Bounds on the lowest ²Σu⁺ and ⁴Σu⁺ levels of He₂H₂³⁺ (line with spacings R, 3R/2 and R, R = 1.5 bohr)

Three electrons move in the continuum around fixed nuclei: He(1), H(1), H(2) and He(2) lie on a line in that order, with spacings R, 3R/2 and R, where R = 1.5. In atomic units Ĥ = h₁ + h₂ + h₃ + 1/r₁₂ + 1/r₁₃ + 1/r₂₃, with h = −∇²/2 − 2/r_He(1) − 1/r_H(1) − 1/r_H(2) − 2/r_He(2). Energies omit the nuclear repulsion, 2·2/1.5 + 1/2.25 + 2·2/3.75 + 4/5.25 ≈ 4.940. The point group is D∞h, of whose rotations about the z axis only multiples of 45° are used to sort the states. In each of the sectors ²Σu⁺ (transforming like z) and ⁴Σu⁺, the levels are E₀ ≤ E₁ ≤ …, with each multiplet counted once. Enclose E₀.

Bounds are rounded outwards (lower ones and ρ down, upper ones up). Percentage gaps come from the printed numbers.

The simplest bound unites the centres. With the hydrogen-like g_A = −∇²/2 − 6/r_A, h = (1/3)g_He(1) + (1/6)g_H(1) + (1/6)g_H(2) + (1/3)g_He(2), so dropping the repulsion and filling each g's shells gives at least −40.5 for doublets (1s² 2s) and −27 for quartets (1s 2s 2p). The states of h below −0.91 are counted by the eigenvalues above 1 of its Birman–Schwinger kernel. Expanding that in 2024 Sturmians, with a bound on the rest, shows that eigenvalue number 24 is at most 0.985, so there are only 23: 5×σg + 4×σu + 3×πu + 2×πg + δg + δu. Gaussian orbitals |i⟩ approximate those, and 3×σg + πg + 2×σu + 2×πu more allow for correlation. Bounds on their residuals prove h ≥ Σ eᵢ|i⟩⟨i| − 0.91(1 − P), where P projects on all 34. These are the main ones used below, with their radius about the centre of charge, their mean inverse distance from each kind of centre (which shows where they sit) and their e:

orbital | √⟨r²⟩ | ⟨1/r_He(1)⟩ | ⟨1/r_H(1)⟩ | e
1σg | 2.54 | 1.03 | 0.55 | −3.382
1σu | 2.58 | 1.06 | 0.54 | −3.370
2σg | 1.75 | 0.53 | 0.81 | −2.475
2σu | 2.06 | 0.58 | 0.85 | −2.085
1πu | 2.5 | 0.38 | 0.48 | −1.753
1πg | 2.9 | 0.42 | 0.43 | −1.592
3σg | 3.4 | 0.35 | 0.40 | −1.464
4σg | 3.7 | 0.37 | 0.39 | −1.221
1δg | 3.3 | 0.28 | 0.34 | −1.177

Without repulsion a configuration has its bare energy, the sum of its e. Bazley's projection restores part of the repulsion: by Cauchy–Schwarz, 1/r₁₂ is at least the operator that is (Q r₁₂ Q)⁻¹ on a set Q of orbital pairs and 0 elsewhere. One use of it is to split Ĥ into pairs, as half the sum of hᵢ + hⱼ + 2/rᵢⱼ. Each term is then above −6.335 (³Σu⁺) as a triplet and −6.335 (¹Σg⁺) as a singlet. That gives (3/4)(−6.335 − 6.335) ≥ −9.503 for doublets, which have on average 3/2 pairs of each kind, and (3/2)(−6.335) ≥ −9.503 for quartets, whose three pairs are all triplets. With the three projected repulsions kept together, a state with an electron outside P is only known to lie above the other two electrons' bound plus that electron's −0.91. That is a ceiling on the bounds, at −6.543 − 0.91 = −7.453 for doublets and −6.542 − 0.91 = −7.452 for quartets. With all pairs in Q, the sectors with the lowest bounds are:

sector | lowest configuration | bare | configurations | E₀ ≥
²Σu⁺ | (1σg)² 1σu | −3.382 − 3.382 − 3.370 = −10.134 | 990 | −8.755
²Σg⁺ | 1σg (1σu)² | −3.382 − 3.370 − 3.370 = −10.122 | 1000 | −8.723
²Πu | (1σg)² 1πu | −3.382 − 3.382 − 1.753 = −8.517 | 1304 | −7.591
²Πg | 1σg 1σu 1πu | −3.382 − 3.370 − 1.753 = −8.505 | 1288 | −7.575
²Δg | (1σg)² 1δg | −3.382 − 3.382 − 1.177 = −7.941 | 781 | ceiling
⁴Σu⁺ | 1σg 1σu 2σg | −3.382 − 3.370 − 2.475 = −9.227 | 422 | −8.220
⁴Σg⁺ | 1σg 1σu 2σu | −3.382 − 3.370 − 2.085 = −8.837 | 404 | −7.790
⁴Πg | 1σg 1σu 1πu | −3.382 − 3.370 − 1.753 = −8.505 | 611 | −7.597
⁴Πu | 1σg 1σu 1πg | −3.382 − 3.370 − 1.592 = −8.344 | 597 | ceiling
⁴Δu | 1σg 1σu 1δg | −3.382 − 3.370 − 1.177 = −7.929 | 354 | ceiling

The next bare energies in ²Σu⁺ are 1σg 1σu 2σg at −9.227, (1σg)² 2σu at −8.849 and (1σu)² 2σu at −8.825. The next bare energies in ⁴Σu⁺ are 1σg 1σu 3σg at −8.216, 1σg 1σu 4σg at −7.973 and 1σg 2σg 2σu at −7.942. With Q limited to pairs of the lowest orbitals (27 s in all), the ceiling and the first two levels' bounds are:

orbitals | ²Σu⁺ ceiling | E₀ ≥ | E₁ ≥ | ⁴Σu⁺ ceiling | E₀ ≥ | E₁ ≥
2 | −7.458 | −9.024 | −8.860 | −7.458 | −9.024 | −8.013
3 | −7.455 | −8.846 | −8.631 | −7.455 | −8.327 | −8.010
4 | −7.454 | −8.830 | −8.132 | −7.453 | −8.246 | −8.008
8 | −7.453 | −8.826 | −8.131 | −7.453 | −8.246 | −8.008
12 | −7.453 | −8.811 | −8.125 | −7.453 | −8.240 | −7.765
23 | −7.453 | −8.802 | −8.113 | −7.453 | −8.233 | ceiling
29 | −7.453 | −8.781 | −8.106 | −7.452 | −8.229 | ceiling
34 | −7.453 | −8.755 | −8.091 | −7.452 | −8.220 | ceiling

For a normalized ψ of K symmetrized correlated Gaussians, λ = ⟨Ĥ⟩ is an upper bound and r = (Ĥ − λ)ψ is the residual. If λ < ρ ≤ E₁, then (Ĥ − E₀)(Ĥ − ρ) ≥ 0, which gives Temple's E₀ ≥ λ − ‖r‖²/(ρ − λ). Even with half its kinetic energy, h is certified to stay above −6.9. So with T the electrons' kinetic energy and any s > 0, Ĥ + c ≥ (T + s)/2 for c = 20.7 + s/2. Dividing the product by Ĥ + c discounts the residual's short wavelengths, and gives the weighted bound E₀ ≥ λ − μ(ρ + c)/(ρ − λ) for a certified μ ≥ 2⟨r|(T + s)⁻¹|r⟩. Both norms are rounded up far enough to cover the rounding of λ.

²Σu⁺ has ρ = −8.091, s = 5 and c = 23.2:

K | λ | ‖r‖² | μ | Temple's bound | weighted bound | seconds
2 | −8.227 | 11.0 | 0.547 | −89.2 | −68.997 | 0.2
4 | −8.495 | 9.32 | 0.232 | −31.6 | −17.172 | 0.4
8 | −8.610 | 7.41 | 0.113 | −22.9 | −11.900 | 0.9
16 | −8.659 | 5.40 | 0.0492 | −18.17 | −9.968 | 2.5
32 | −8.680 | 3.34 | 0.0179 | −14.36 | −9.140 | 7.2
64 | −8.687 | 1.80 | 0.00494 | −11.71 | −8.813 | 22
128 | −8.6891 | 0.931 | 0.00114 | −10.25 | −8.7179 | 74

In the last row ρ − λ = 0.5981, so the weighted bound subtracts 0.00114·15.109/0.5981 ≤ 0.0288.

⁴Σu⁺ has ρ = −7.452, s = 5 and c = 23.2:

K | λ | ‖r‖² | μ | Temple's bound | weighted bound | seconds
4 | −8.102 | 6.17 | 0.115 | −17.60 | −10.889 | 0.3
8 | −8.159 | 5.92 | 0.0682 | −16.54 | −9.679 | 0.8
16 | −8.189 | 3.64 | 0.0261 | −13.13 | −8.747 | 2.1
32 | −8.201 | 2.07 | 0.00854 | −10.97 | −8.381 | 5.2
64 | −8.2046 | 1.20 | 0.00197 | −9.80 | −8.2459 | 20
128 | −8.20540 | 0.555 | 0.000438 | −8.943 | −8.21456 | 71
256 | −8.20556 | 0.279 | 7.26×10⁻⁵ | −8.576 | −8.20708 | 300

In the last row ρ − λ = 0.75356, so the weighted bound subtracts 7.26×10⁻⁵·15.748/0.75356 ≤ 0.00152.

Here are the lower bounds together. In brackets is each one's gap to the best upper bound, relative to the ionization energy (the ion's ground energy, from a separate trial function, less this level's upper bound: −6.540 + 8.689 = 2.149 for ²Σu⁺) and the mean electron repulsion (0.997 for ⁴Σu⁺).

method | ²Σu⁺ | ⁴Σu⁺
united centres | −40.5 (1480%) | −27 (1885%)
bare | −10.134 (67%) | −9.227 (102%)
pairs | −9.503 (38%) | −9.503 (130%)
Bazley, 34 orbitals | −8.755 (3.1%) | −8.220 (1.4%)
Temple | −10.25 (73%) | −8.576 (37%)
weighted | −8.7179 (1.3%) | −8.20708 (0.15%)
E₀ ∈ | [−8.7179, −8.6891] | [−8.20708, −8.20556]

⁴Σu⁺ − ²Σu⁺ is in [0.48202, 0.51234], and the first row whose bound on ⁴Σu⁺ proves that order is "Bazley, 34 orbitals". Adding at least 4.939 for the centres puts ²Σu⁺ above −3.779, at least 1.068 above separated ground-state He + He⁺ + H⁺ + H⁺ (at most −(2 − 5/16)² − 2 ≤ −4.847, by a screened 1s² trial function). Adding at least 4.939 for the centres puts ⁴Σu⁺ above −3.269, at least 1.231 above separated ground-state He⁺ + He⁺ + H + H⁺ (−2 − 2 − 1/2 = −4.5). With only ²Σg⁺ ≥ −8.723 from Bazley's projection, this does not prove ²Σu⁺ to be the lowest doublet. The lowest quartet is ⁴Σu⁺, as the same methods give ⁴Σg⁺ ≥ −7.790, ⁴Πg ≥ −7.597 and at least −7.452 in every other sector. The last trial functions have these means, which are not bounds (Σ runs over the electrons or their pairs, and equivalent centres are averaged):

state | kinetic energy | r₁₂ | Σ1/rᵢⱼ | Σ1/r_He(1) | Σ1/r_H(1)
²Σu⁺ | 4.741 | 3.70 | 1.299 | 2.833 | 1.698
⁴Σu⁺ | 4.911 | 3.66 | 0.997 | 2.613 | 1.832